Critical couplings of the tail 1/r³ with interior 2/r − 1 in four dimensions, from Birman–Schwinger traces

In the continuum in four dimensions, H = −∇² − g v(r) (ħ = 1, mass ½), with v(r) = 2/r − 1 for r < 1 and v(r) = 1/r³ beyond. Bound states with ℓ = 0 appear at couplings g₁ < g₂ < …. Bound the first two from the sums Tₙ = Σⱼ gⱼ⁻ⁿ, then repeat for ℓ = 1 and for ℓ = 2.

Bounds are rounded outwards (lower ones down, upper ones up). Percentages come from the printed numbers.

At zero energy and r < 1 the radial function is f, with f″ + 3f′/r = −g v f and f(0) = 1, and for r > 1 the decaying radial function is h/r², with h″ − h′/r = −g v h and h(∞) = 1. They match when the Jost function D(g) = f h + (f′h − f h′)/2, at r = 1, vanishes. In f = Σ(−g)ⁿfₙ and h = Σ(−g)ⁿhₙ, each order multiplies by v and then turns r^p into r^(p+2)/((p + 2)(p + 4)) inside, and r^(−p) into r^(2−p)/((p − 2)p) outside. With D = Σ(−g)ⁿdₙ:

f₁ = 2r/3 − r²/8 and h₁ = 1/(3r), so at r = 1, f₁ = 13/24, f₁′ = 5/12, h₁′ = −1/3
d₁ = 3/4 + 1/2 = 5/4 = 1.25
f₂ = r²/6 − 11r³/180 + r⁴/192 and h₂ = 1/(24r²), so at r = 1, f₂ = 319/2880, f₂′ = 41/240, h₂′ = −1/12
d₂ = 113/576 + 49/144 + 1/12 = 119/192 ≈ 0.6197917
f₃ = r³/45 − 13r⁴/1080 + 103r⁵/50400 − r⁶/9216 and h₃ = 1/(360r³), so at r = 1, f₃ = 58643/4838400, f₃′ = 13589/483840, h₃′ = −1/120
d₃ = 1507/57600 + 161/1920 + 31/576 + 1/144 = 1093/6400 ≈ 0.1707813
d₄ = 9862453/325140480, d₅ ≈ 0.003783424, d₆ ≈ 0.0003506701

Decimals are shown rounded, and later steps use unrounded values. D is the determinant Π(1 − g/gⱼ) of a positive kernel, so T₁ = d₁, T₂ = d₁T₁ − 2d₂, and so on by Newton's identities:

T₂ = 25/16 − 119/96 = 31/96 ≈ 0.3229167
T₃ = 155/384 − 595/768 + 3279/6400 = 113/800 = 0.14125
T₄ = 113/640 − 3689/18432 + 1093/5120 − 9862453/81285120 = 5573429/81285120 ≈ 0.06856641
T₅ ≈ 0.03431155, T₆ ≈ 0.01734566

Positivity means Tₙ^(−1/n) < g₁ < Tₙ₋₁/Tₙ. By Bonferroni's inequalities, the first zero of D cut off at order n is a lower bound for odd n and an upper one for even n. A validated node count gives 1.96663 < g₁ < 1.96664, and brackets give each printed bound's relative error, from the middle of that interval.

n | Tₙ^(−1/n) | Tₙ₋₁/Tₙ | zero at order n
1 | 0.80 (59%) | none | 0.80 (59%)
2 | 1.75 (11%) | 3.88 (97%) | none
3 | 1.920 (2.4%) | 2.29 (16%) | 1.39 (29%)
4 | 1.954 (0.64%) | 2.061 (4.8%) | none
5 | 1.9629 (0.19%) | 1.999 (1.6%) | 1.85 (5.9%)
6 | 1.9654 (0.063%) | 1.979 (0.63%) | 1.996 (1.5%)

Four traces also define a 2×2 Ritz problem, (T₁ − gT₂)(T₃ − gT₄) = (T₂ − gT₃)², or g² − 18.31141g + 33.01282 = 0. Its roots G₁ ≈ 2.0273 and G₂ ≈ 16.284 give g₁ ≤ 2.028, 1.5 times closer than T₃/T₄, and g₂ ≤ 16.3. Taking G₂⁻⁴ ≈ 0.0000142 out of T₄ raises that trace's bound from 1.95421 to g₁ ≥ 1.95431, which removes 0.80% of its error. Taking G₁⁻³ ≈ 0.12002 out of T₃ gives g₂ ≥ 3.61, which is 29% below the node count's g₂ ≈ 5.0743.

For ℓ = 1, the divisors are (p + 2)(p + 6) and (p − 2)(p + 2), and D = f h + (f′h − f h′)/4:
f₁ = 2r/5 − r²/12 and h₁ = 1/(5r), so at r = 1, f₁ = 19/60, f₁′ = 7/30, h₁′ = −1/5
d₁ = 3/8 + 1/4 = 5/8 = 0.625
f₂ = r²/15 − 17r³/630 + r⁴/384 and h₂ = 1/(60r²), so at r = 1, f₂ = 341/8064, f₂′ = 211/3360, h₂′ = −1/30
d₂ = 167/2880 + 109/1200 + 1/40 = 2503/14400 ≈ 0.1738194
f₃ = 2r³/315 − 19r⁴/5040 + 649r⁵/907200 − r⁶/23040 and h₃ = 1/(1260r³), so at r = 1, f₃ = 3371/1036800, f₃′ = 5287/725760, h₃′ = −1/420
d₃ = 909/179200 + 11057/806400 + 2/225 + 1/720 = 46871/1612800 ≈ 0.02906188
d₄ ≈ 0.003320220
T₂ = 25/64 − 2503/7200 = 619/14400 ≈ 0.04298611
T₃ = 619/23040 − 2503/23040 + 46871/537600 = 2911/537600 ≈ 0.005414807
T₄ = 2911/860160 − 1549357/207360000 + 46871/2580480 − 16193071/1219276800 ≈ 0.0007952254
Then g² − 54.33402g + 315.9131 = 0, so 5.95 ≤ g₁ ≤ 6.63 and, from T₃, 7.9 ≤ g₂ ≤ 47.8.

For ℓ = 2, the divisors are (p + 2)(p + 8) and (p − 2)(p + 4), and D = f h + (f′h − f h′)/6:
f₁ = 2r/7 − r²/16 and h₁ = 1/(7r), so at r = 1, f₁ = 25/112, f₁′ = 9/56, h₁′ = −1/7
d₁ = 1/4 + 1/6 = 5/12 ≈ 0.4166667
f₂ = r²/28 − 23r³/1512 + r⁴/640 and h₂ = 1/(112r²), so at r = 1, f₂ = 2669/120960, f₂′ = 323/10080, h₂′ = −1/56
d₂ = 221/8064 + 193/4704 + 1/84 = 4535/56448 ≈ 0.08033943
f₃ = r³/378 − 5r⁴/3024 + 1109r⁵/3326400 − r⁶/46080 and h₃ = 1/(3024r³), so at r = 1, f₃ = 69389/53222400, f₃′ = 1691/591360, h₃′ = −1/1008
d₃ = 4307/2419200 + 22559/5080320 + 109/37632 + 1/2016 = 488387/50803200 ≈ 0.009613312
d₄ ≈ 0.0008070756
T₂ = 25/144 − 4535/28224 = 365/28224 ≈ 0.01293226
T₃ = 1825/338688 − 22675/677376 + 488387/16934400 = 709/940800 ≈ 0.0007536139
T₄ ≈ 0.000314005811 − 0.001038970061 + 0.004005546567 − 0.003228302294 ≈ 0.00005228002
Then g² − 111.2879g + 1356.844 = 0, so 11.76 ≤ g₁ ≤ 14.0 and, from T₄, 14.0 ≤ g₂ ≤ 97.4.

In these two cases node counts give g₁ ≈ 6.1076 and 12.342, and g₂ ≈ 11.363 and 19.834, so g₂/g₁ goes from 2.58 to 1.86 and 1.61. Bargmann's 1/T₁ now falls short of g₁ by 74% and 81%, and T₂^(−1/2) by 21% and 29%. These intervals don't order the second ℓ = 0 level and the first ℓ = 2 level, which the node count puts at g ≈ 5.0743 and 12.342.